A massless particle in a harmonic trap with a Gaussian plug in two dimensions: local-energy bounds for a nonlocal operator

In the continuum in two dimensions (ħ = c = 1), H = |p| + V(r), where |p| = √(−∇²) and V = r²/2 + 5e^(−0.5r²). Bound the lowest level E for m = 0, |m| = 1 and |m| = 3. Gaps are relative to the kinetic energy.

Bounds are rounded outwards (lower ones down, upper ones up). Gaps come from the printed numbers.

Dividing out r^|m| turns each sector into the radial problem in D = 2 + 2|m| dimensions. The kernel of |p| is negative off the diagonal, so Barta's inequality survives: E ≥ inf L, with L = V + (|p|ψ)/ψ, for any positive ψ. Take ψ = z^h Q(z), with z = a²/(a² + r²), h = (D + 1)/2 and a polynomial Q. Since z^h is the Poisson kernel, |p| acts on it by a derivative in a, and further derivatives give |p|z^(h+j) = z^h Tⱼ(z)/a, with T₀ = 2hz − 1 and Tⱼ₊₁ = Tⱼ + [Tⱼ/2 − (1 − z)(hTⱼ + zTⱼ′)]/(h + j). For each number of terms, a is chosen anew and linear programs choose Q, which is rounded to integers, and interval arithmetic proves each infimum. The tables show L at a few radii, the Ritz upper bound from the same functions, and the gap between the two bounds.

For m = 0, D = 2, and the recursion starts with T₀ = −1 + 3z, T₁ = −1/3 − 2z + 5z², T₂ = −1/5 − 3z/5 − 3z² + 7z³ and T₃ = −1/7 − 12z/35 − 6z²/7 − 4z³ + 9z⁴.
- a = 3 and Q = 1 give L = V + (−1 + 3z)/3 ≥ 3, tightest at r ≈ 1.9. This ψ has ⟨|p|⟩ = 1/3 and ⟨V⟩ ≈ 5.89746.
- a = 2 and Q = 6 − 5z give L = V + (−13 + 84z − 75z²)/(6Q) ≥ 3.14, tightest at r ≈ 1.9.
- a = 1.5 and Q = 12 − 24z + 13z² give L = V + (−66 + 762z − 1590z² + 910z³)/(15Q) ≥ 3.24, tightest at r ≈ 1.9.
- a = 4 and Q = 21 − 108z + 179z² − 91z³ give L = V + (−39 + 1014z − 4995z² + 8085z³ − 4095z⁴)/(20Q) ≥ 3.38, tightest at r ≈ 1.8.
terms | L(0.4) | L(1) | L(2) | L(4) | L(10) | lower | upper | gap | lower bound's time
1 | 5.345 | 4.099 | 3.036 | 8.028 | 49.75 | 3 | 6.2308 | 472% | 4 ms
2 | 4.476 | 4.049 | 3.165 | 8.028 | 49.72 | 3.14 | 4.5250 | 202% | 80 ms
3 | 4.699 | 3.591 | 3.268 | 8.041 | 49.71 | 3.24 | 4.0565 | 119% | 0.1 s
4 | 3.891 | 3.973 | 3.409 | 4.527 | 50.14 | 3.38 | 4.0300 | 95% | 0.2 s
With up to eight terms Ritz reaches 3.7052, which leaves a gap of 47% of the kinetic energy, itself about 0.685.

For |m| = 1, D = 4, and the recursion starts with T₀ = −1 + 5z, T₁ = −1/5 − 2z + 7z², T₂ = −3/35 − 3z/7 − 3z² + 9z³ and T₃ = −1/21 − 4z/21 − 2z²/3 − 4z³ + 11z⁴.
- a = 2.5 and Q = 1 give L = V + (−2 + 10z)/5 ≥ 3.49, tightest at r ≈ 1.9. This ψ has ⟨|p|⟩ = 4/5 and ⟨V⟩ ≈ 4.2468.
- a = 2 and Q = 5 − 4z give L = V + (−21 + 165z − 140z²)/(10Q) ≥ 3.55, tightest at r ≈ 2.0.
- a = 1.5 and Q = 11 − 24z + 14z² give L = V + (−74 + 970z − 2100z² + 1260z³)/(15Q) ≥ 3.66, tightest at r ≈ 2.0.
- a = 4 and Q = 21 − 99z + 151z² − 72z³ give L = V + (−75 + 1764z − 7686z² + 11529z³ − 5544z⁴)/(28Q) ≥ 3.77, tightest at r ≈ 1.9.
terms | L(0.4) | L(1.2) | L(2.5) | L(5) | L(12) | lower | upper | gap | lower bound's time
1 | 6.25 | 4.38 | 3.94 | 12.50 | 71.68 | 3.49 | 5.047 | 144% | 8 ms
2 | 5.41 | 4.35 | 3.99 | 12.48 | 71.66 | 3.55 | 4.617 | 99% | 0.1 s
3 | 6.92 | 4.10 | 4.04 | 12.45 | 71.63 | 3.66 | 4.354 | 64% | 0.2 s
4 | 4.67 | 4.21 | 4.10 | 12.48 | 72.10 | 3.77 | 4.235 | 43% | 0.4 s
With up to eight terms Ritz reaches 4.036, which leaves a gap of 25% of the kinetic energy, itself about 1.08.

For |m| = 3, D = 8, and the recursion starts with T₀ = −1 + 9z, T₁ = −1/9 − 2z + 11z², T₂ = −1/33 − 3z/11 − 3z² + 13z³ and T₃ = −5/429 − 12z/143 − 6z²/13 − 4z³ + 15z⁴.
- a = 2.5 and Q = 1 give L = V + (−2 + 18z)/5 ≥ 4.46, tightest at r ≈ 2.1. This ψ has ⟨|p|⟩ = 8/5 and ⟨V⟩ ≈ 3.8367.
- a = 4 and Q = 9 − 33z + 31z² give L = V + (−69 + 1524z − 5016z² + 4433z³)/(44Q) ≥ 4.61, tightest at r ≈ 2.1.
- a = 3 and Q = 10 − 63z + 126z² − 71z³ give L = V + (−2570 + 80478z − 445401z² + 824538z³ − 456885z⁴)/(1287Q) ≥ 4.66, tightest at r ≈ 2.2.
- a = 2.5 and Q = 257 − 2270z + 7557z² − 11578z³ + 8299z⁴ − 2260z⁵ give L ≥ 4.818, tightest at r ≈ 1.2 and 2.0.
- With two terms the search removed under 15% of the error, so no bound is listed.
terms | L(0.4) | L(1.2) | L(2.5) | L(5) | L(12) | lower | upper | gap | lower bound's time
1 | 7.81 | 5.68 | 4.74 | 12.82 | 71.75 | 4.46 | 5.437 | 51% | 8 ms
3 | 7.49 | 5.66 | 4.77 | 13.18 | 72.14 | 4.61 | 5.039 | 23% | 0.3 s
4 | 5.61 | 5.52 | 4.76 | 13.03 | 72.09 | 4.66 | 4.909 | 13% | 0.4 s
6 | 7.363 | 4.821 | 4.873 | 13.298 | 72.06 | 4.818 | 4.8658 | 2.5% | 2.4 s
With up to eight terms Ritz reaches 4.8618, which leaves a gap of 2.3% of the kinetic energy, itself about 1.90.

The step from m = 0 to |m| = 1 is between 0.06 and 0.66.